Two coupled potential curves

(a) A particle on the line with two internal states has H = −d²/dx² + [[V₁, C], [C, V₂]] (ħ²/2m = 1), with V₁ = x² + 2x, V₂ = 4x² − 2x + 2 and C = 3. Enclose its lowest energy E₀.
(b) As in (a), with C = 5.

Bounds are rounded outwards (lower ones down, upper ones up). Gaps and percentages come from the rounded numbers as printed.

(a) Each channel obeys −d²/dx² ≥ W′ − W² with a W of its own. So with Uᵢ = Vᵢ + Wᵢ′ − Wᵢ², H ≥ E if U₁ > E and (U₁ − E)(U₂ − E) ≥ C² everywhere.

The uncoupled oscillators' W₁ = x + 1 and W₂ = 2x − 1/2 give the constants 0 and 15/4, so E₀ ≥ 15/8 − √((15/8)² + 9) = 15/8 − 3√89/8 > −1.663.

Take W₁ = W₂ = 3x/4 + 1/4, and E = −25/16. Then
  U₁ − E = 7x²/16 + 13x/8 + 9/4 = (7/16)(x + 13/7)² + 83/112
  U₂ − E = 55x²/16 − 19x/8 + 17/4
  (U₁ − E)(U₂ − E) − C² = 385x⁴/256 + 291x³/64 + 367x²/64 + 25x/16 + 9/16 = (385/256)x²(x + 582/385)² + (625/576)(x + 18/25)² + 268901x²/221760
so E₀ ≥ −25/16 > −1.563.

Upper bound. Put exp(−a(x − bᵢ)²/2) in channel i, with overlap exp(−a(b₁ − b₂)²/4). For a = 1, b₁ = −2/3 and b₂ = −1/6, the channels' energies are 1/2 + 1/2 − 8/9 = 1/9 and 1/2 + 2 + 22/9 = 89/18, and their coupling is 3e^(−1/16). So E₀ ≤ 91/36 − √((29/12)² + 9e^(−1/8)) < −1.184.

So −1.563 ≤ E₀ ≤ −1.184, a gap of 37% of the height above the lower adiabatic curve's minimum (1.02). Numerically (uncertified) E₀ ≈ −1.2198. On the same scale the lower bounds −1.663 and −1.563 miss it by 43% and 34%, and the upper by 3.5%.

(b) The uncoupled oscillators' W₁ = x + 1 and W₂ = 2x − 1/2 give the constants 0 and 15/4, so E₀ ≥ 15/8 − √((15/8)² + 25) = 15/8 − 5√73/8 > −3.466.

Take W₁ = W₂ = 4x/5, and E = −17/5. Then
  U₁ − E = 9x²/25 + 2x + 21/5 = (9/25)(x + 25/9)² + 64/45
  U₂ − E = 84x²/25 − 2x + 31/5
  (U₁ − E)(U₂ − E) − C² = 756x⁴/625 + 6x³ + 1543x²/125 + 4x + 26/25 = (756/625)x²(x + 625/252)² + (50/13)(x + 13/25)² + 144331x²/136500
so E₀ ≥ −17/5 = −3.4.

Take W₁ = 7x/8 + 3/8 and W₂ = 15x/8 + 1/8, and E = −59/20. Then
  U₁ − E = 15x²/64 + 43x/32 + 1179/320 = (15/64)(x + 43/15)² + 211/120
  U₂ − E = 31x²/64 − 79x/32 + 2179/320
  (U₁ − E)(U₂ − E) − C² = 465x⁴/4096 + 37x³/512 + 647x²/10240 + 139x/2560 + 9041/102400 = (x + 2/5)²[(95/65536)(x − 32/5)² + 7345x²/65536] + (1/2048)(x + 10)² + 15341/512000
so E₀ ≥ −59/20 = −2.95.

For a = 4/3, b₁ = −1/3 and b₂ = 0, the channels' energies are 2/3 + 3/8 − 5/9 = 35/72 and 2/3 + 3/2 + 2 = 25/6, and their coupling is 5e^(−1/27). So E₀ ≤ 335/144 − √((265/144)² + 25e^(−2/27)) < −2.831.

So −2.950 ≤ E₀ ≤ −2.831, a gap of 9.6% of the height above the lower adiabatic curve's minimum (1.24). Numerically (uncertified) E₀ ≈ −2.8811. On the same scale the lower bounds −3.466, −3.400 and −2.950 miss it by 47%, 42% and 5.6%, and the upper by 4.0%.